Ising network of six spins with a mode that stretches three bonds

With Pauli matrices X, Y, Z, and no cut-off on the quanta, whose energy is the unit,
H = h + a†a + gV(a + a†), g = 0.4,
h = 0.5(X₁ + X₂ + X₃ + X₄ + X₅ + X₆) − 0.25(Z₁Z₂ + Z₁Z₆ + Z₂Z₃ + Z₂Z₄ + Z₂Z₅ + Z₂Z₆ + Z₃Z₄ + Z₃Z₅ + Z₃Z₆ + Z₄Z₅ + Z₄Z₆ + Z₅Z₆),
V = Z₁Z₆ + Z₂Z₅ + Z₃Z₄.
Enclose the lowest energy E.

Bounds are rounded outwards (lower ones down, upper ones up). Gaps come from the printed numbers.

h has the lowest level −3.852. With |A|² = A†A, dropping |a + gV|² leaves h − 0.16V² ≥ −4.949, where
V² = 3 + 2(Z₁Z₂Z₅Z₆ + Z₁Z₃Z₄Z₆ + Z₂Z₃Z₄Z₅).
The bound ignores the commutators
C = [h, V] = −i(Y₁Z₆ + Z₁Y₆ + Y₂Z₅ + Z₂Y₅ + Y₃Z₄ + Z₃Y₄),
D = [V, C] = −2(X₁ + X₂ + X₃ + X₄ + X₅ + X₆),
C†C = 6 + 2(X₁X₆ + X₂X₅ + X₃X₄) + 2(Y₁Y₂Z₅Z₆ + Y₁Z₂Y₅Z₆ + Z₁Y₂Z₅Y₆ + Z₁Z₂Y₅Y₆ + Y₁Y₃Z₄Z₆ + Y₁Z₃Y₄Z₆ + Z₁Y₃Z₄Y₆ + Z₁Z₃Y₄Y₆ + Y₂Y₃Z₄Z₅ + Y₂Z₃Y₄Z₅ + Z₂Y₃Z₄Y₅ + Z₂Z₃Y₄Y₅).

Eigenstates have ⟨[H, Va]⟩ = ⟨(C − V)a − gV²⟩ = 0. Adding cg times this and its adjoint turns the square into |a + g(1 − c)V − gcC|², and leaves h − g²[(1 + c²)V² − c(1 − c)D + c²C†C]. Its lowest level, a lower bound on E for any c, is at least −4.931 at c = 0.03, −4.921 at 0.05, −4.910 at 0.1, −4.915 at 0.15 and −4.935 at 0.2 (near the best of eleven values tried, 30 ms in all). For c = 0.1 the operator is
h − 0.1616V² + 0.0144D − 0.0016C†C = −0.4944 + 0.4712(X₁ + X₂ + X₃ + X₄ + X₅ + X₆) − 0.25(Z₁Z₂ + Z₁Z₆ + Z₂Z₃ + Z₂Z₄ + Z₂Z₅ + Z₂Z₆ + Z₃Z₄ + Z₃Z₅ + Z₃Z₆ + Z₄Z₅ + Z₄Z₆ + Z₅Z₆) − 0.0032(X₁X₆ + X₂X₅ + X₃X₄) − 0.0032(Y₁Y₂Z₅Z₆ + Y₁Z₂Y₅Z₆ + Z₁Y₂Z₅Y₆ + Z₁Z₂Y₅Y₆ + Y₁Y₃Z₄Z₆ + Y₁Z₃Y₄Z₆ + Z₁Y₃Z₄Y₆ + Z₁Z₃Y₄Y₆ + Y₂Y₃Z₄Z₅ + Y₂Z₃Y₄Z₅ + Z₂Y₃Z₄Y₅ + Z₂Z₃Y₄Y₅) − 0.3232(Z₁Z₂Z₅Z₆ + Z₁Z₃Z₄Z₆ + Z₂Z₃Z₄Z₅).

The adiabatic bound works with the coordinate q = (a + a†)/2 instead. The zero-point energy of an oscillator of frequency κ gives a†a ≥ (1 − κ²)q² − (1 − κ)/2, and what is left can be minimized at each q. The lowest level of h + 0.8qV is concave in q, so it lies above its chords, and its slope is at most 2.4 in size. At q = −1.4, −1.2, …, 1.4 it is at least −6.729, −6.281, −5.839, −5.405, −4.983, −4.577, −4.195, −3.853, −3.573, −3.387, −3.323, −3.38, −3.538, −3.771, −4.058. With κ = 0.2 the worst piece is −3.629 + 2.21q + 0.96q² − 0.4, at q ≈ −1.151, so E ≥ −5.301. A finer and wider grid gives −5.300 at κ = 0.2, and a coherent state at q = −1.1 gives E ≤ −4.848.

Ritz gives −4.405 with 1 quantum, −4.668 with 2, −4.842 with 4 and −4.867687 with 8. From below, E ≥ x if every 64×64 pivot Fₙ = h + n − x − (n + 1)g²VFₙ₊₁⁻¹V is positive, where a completed square shows Fₙ ≥ n/2 for large n. With that and Ritz at 20 quanta, E is in [−4.8677440, −4.8677439] (0.1 s). Relative to the shift from h's level (≈ 1.02) the gaps are 8.0% (square), 4.1% (commutator) and 42% (adiabatic).

uncertified means | h | V² | D | C†C
lowest level at c = 0 | −3.73 | 7.63 | 4.48 | 6.52
at c = 0.1 | −3.70 | 7.81 | 4.11 | 6.50
Ritz state, with ⟨a†a⟩ ≈ 1.2 | −3.64 | 7.98 | 3.66 | 6.87

As g varies, with the lower bounds on the left:
g | square | commutator (c) | adiabatic (κ) | E | coherent state
0.1 | −3.912 | −3.906 (0.15) | −4.076 (0.8) | [−3.900, −3.899] | −3.893
0.2 | −4.098 | −4.078 (0.15) | −4.362 (0.55) | [−4.058, −4.057] | −4.038
0.3 | −4.435 | −4.402 (0.15) | −4.753 (0.3) | [−4.367, −4.366] | −4.342
0.4 | −4.949 | −4.910 (0.1) | −5.300 (0.2) | [−4.868, −4.867] | −4.848
0.6 | −6.569 | −6.536 (0.05) | −6.967 (0.1) | [−6.496, −6.495] | −6.483
0.8 | −8.980 | −8.952 (0.05) | −9.408 (0.05) | [−8.923, −8.922] | −8.917